Quantum free energy of scalar vibrations on a three-dimensional net with coordination 6 and 8 at T = 1/4

The infinite net has sites A, B and C in each cell (r₁,r₂,r₃). The bonds are A–A(0,0,1), A–B(1,0,0), A–B(1,−1,−1), A–C, A–C(0,−1,−1), B–B(0,1,0), B–B(0,0,1), B–C, B–C(0,−1,−1), C–C(0,1,0) and their translates, where a bare letter means cell 0. Each site has one displacement u, with mass 1 and a pinning energy (1/2)u². Bonds have energy ½κ(u − u′)², with κ = 1 on every bond. With ħ and Boltzmann's constant 1, bound W, the excess of the quantum over the classical free energy per mode.

Bounds are rounded outwards (lower ones down, upper ones up), and the gaps between them come from the printed numbers.

W is the mean of g = T ln(sinh y/y), y = 2√x, over the eigenvalues x = ω² of D, the matrix of force constants. As a sum of T ln(1 + x/ν²) over Matsubara frequencies ν, g(x) has derivatives of alternating sign. The absolute entries of D map the site weights (1, 2, 1) to (15, 30, 15), at most 15 times as much, so x ≤ 15, and pinning gives x ≥ 1.

Summing the squares in a row of Dᵏ gives the diagonal of D²ᵏ.
At A and C, D²: 7² + 6×1² = 55; D⁴: 55² + 2×16² + 4×14² + 2×3² + 8×2² + 12×1² = 4383.
At B, D²: 9² + 8×1² = 89; D⁴: 89² + 4×18² + 4×16² + 2×4² + 4×3² + 8×2² + 12×1² = 10353; D⁶: 937² + 4×267² + 4×213² + 2×104² + 4×73² + 2×54² + 4×48² + 2×46² + 4×27² + 4×25² + 4×23² + 4×8² + 16×6² + 4×4² + 12×3² + 8×2² + 12×1² = 1415409.

For k = 0, 1, …, the moments mₖ = ⟨xᵏ⟩ begin 1, 23/3, 199/3, 1883/3, 6373, 205643/3, 2320483/3, 27251359/3. The means of (15 − x)xᵏ begin 22/3, 146/3, 1102/3, 3042, 81142/3, 764162/3. Those of (x − 1)xᵏ begin 20/3, 176/3, 1684/3, 17236/3, 186524/3, 2114840/3, and with both factors 124/3, 956/3, 8024/3, 72016/3.

A Gauss, Radau or Lobatto rule replaces the spectrum by a few weighted nodes with the same moments up to order K, fixing none, one or both ends of x's range as nodes. The others are the roots of a polynomial that is orthogonal under the weight which vanishes at those ends. The rule integrates a Hermite interpolant of g, whose remainder has one sign, so rules with a node at 1 give lower bounds and the others upper bounds.
K = 1: Lobatto gives (11/21) g(1) + (10/21) g(15) ≈ 0.0779 + 0.5959, so W ≥ 0.673.
   Gauss gives g(23/3), so W ≤ 0.784.
K = 2: Radau gives (17/117) g(1) + (100/117) g(44/5) ≈ 0.0216 + 0.7392, so W ≥ 0.760.
   Radau gives (121/138) g(73/11) + (17/138) g(15) ≈ 0.6181 + 0.1542, so W ≤ 0.773.
K = 3: Lobatto gives (61/728) g(1) + 0.8450 g(239/31) + (169/2373) g(15) ≈ 0.0125 + 0.6645 + 0.0891, so W ≥ 0.7661.
   Gauss, from the roots of 17x² − 268x + 927, gives 0.53911 g(5.1252) + 0.4609 g(10.64) ≈ 0.3133 + 0.4557, so W ≤ 0.7690.
K = 4: Radau, from the roots of 169x² − 3021x + 12355, gives 0.042548 g(1) + 0.657986 g(6.33422) + 0.299466 g(11.5415) ≈ 0.006331 + 0.448130 + 0.313338, so W ≥ 0.76779.
   Radau, from the roots of 366x² − 4985x + 14749, gives 0.368354 g(4.34439) + 0.595422 g(9.27583) + 0.036224 g(15) ≈ 0.18857 + 0.53458 + 0.04533, so W ≤ 0.76848.
K = 5: Lobatto, from the roots of 1013x² − 15738x + 55784, gives 0.026574 g(1) + 0.49738 g(5.4715) + 0.450217 g(10.0645) + 0.025831 g(15) ≈ 0.00395 + 0.30366 + 0.42817 + 0.03233, so W ≥ 0.76811.
   Gauss, from the roots of 1213x³ − 29395x² + 212812x − 443050, gives 0.23148 g(3.6270) + 0.61792 g(7.9684) + 0.15060 g(12.638) ≈ 0.10289 + 0.49768 + 0.16774, so W ≤ 0.76831.
K = 6: Radau, from the roots of 21535x³ − 572478x² + 4682917x − 11565885, gives 0.01629 g(1) + 0.3447015 g(4.654636) + 0.537905 g(8.76557) + 0.101104 g(13.1634) ≈ 0.002424 + 0.186097 + 0.463892 + 0.115796, so W ≥ 0.768209.
   Radau, from the roots of 114565x³ − 2447449x² + 15620725x − 28593511, gives 0.160155 g(3.17578) + 0.554876 g(7.06780) + 0.2675445 g(11.11940) + 0.0174243 g(15) ≈ 0.064033 + 0.409634 + 0.272796 + 0.021805, so W ≤ 0.768268.

Gaps are relative to the last row's midpoint, W ≈ 0.768, and K = 9 is skipped.
K | W ≥ | W ≤ | gap/W
6 | 0.768209 | 0.768268 | 0.0077%
7 | 0.768229 | 0.768249 | 0.0026%
8 | 0.7682384 | 0.7682445 | 0.00079%
10 | 0.76824163 | 0.76824232 | 9.0×10⁻⁵%
These rules and 16 exact moments took 0.1 s. The Wigner–Kirkwood series begins 23/18 − 199/135 + 4304/1215 − 50984/4725 ≈ −7.444, with growing terms. At K = 8, knowing only x ≤ 30 gives W ≤ 0.7682467, and having no ceiling W ≤ 0.7682487, which multiply the gap by 1.4 and 1.7. A floor of 0 in place of 1 gives W ≥ 0.7682341, which multiplies it by 1.7.

The derivatives of √x and ln x alternate too, so the K = 10 rules put the zero-point energy per mode at 1.359928 ≤ ⟨ω⟩/2 ≤ 1.359948. Applied to T ln(2 sinh y), which includes the classical T ln(ω/T), they give the whole free energy per mode, 1.359873 ≤ f ≤ 1.359900.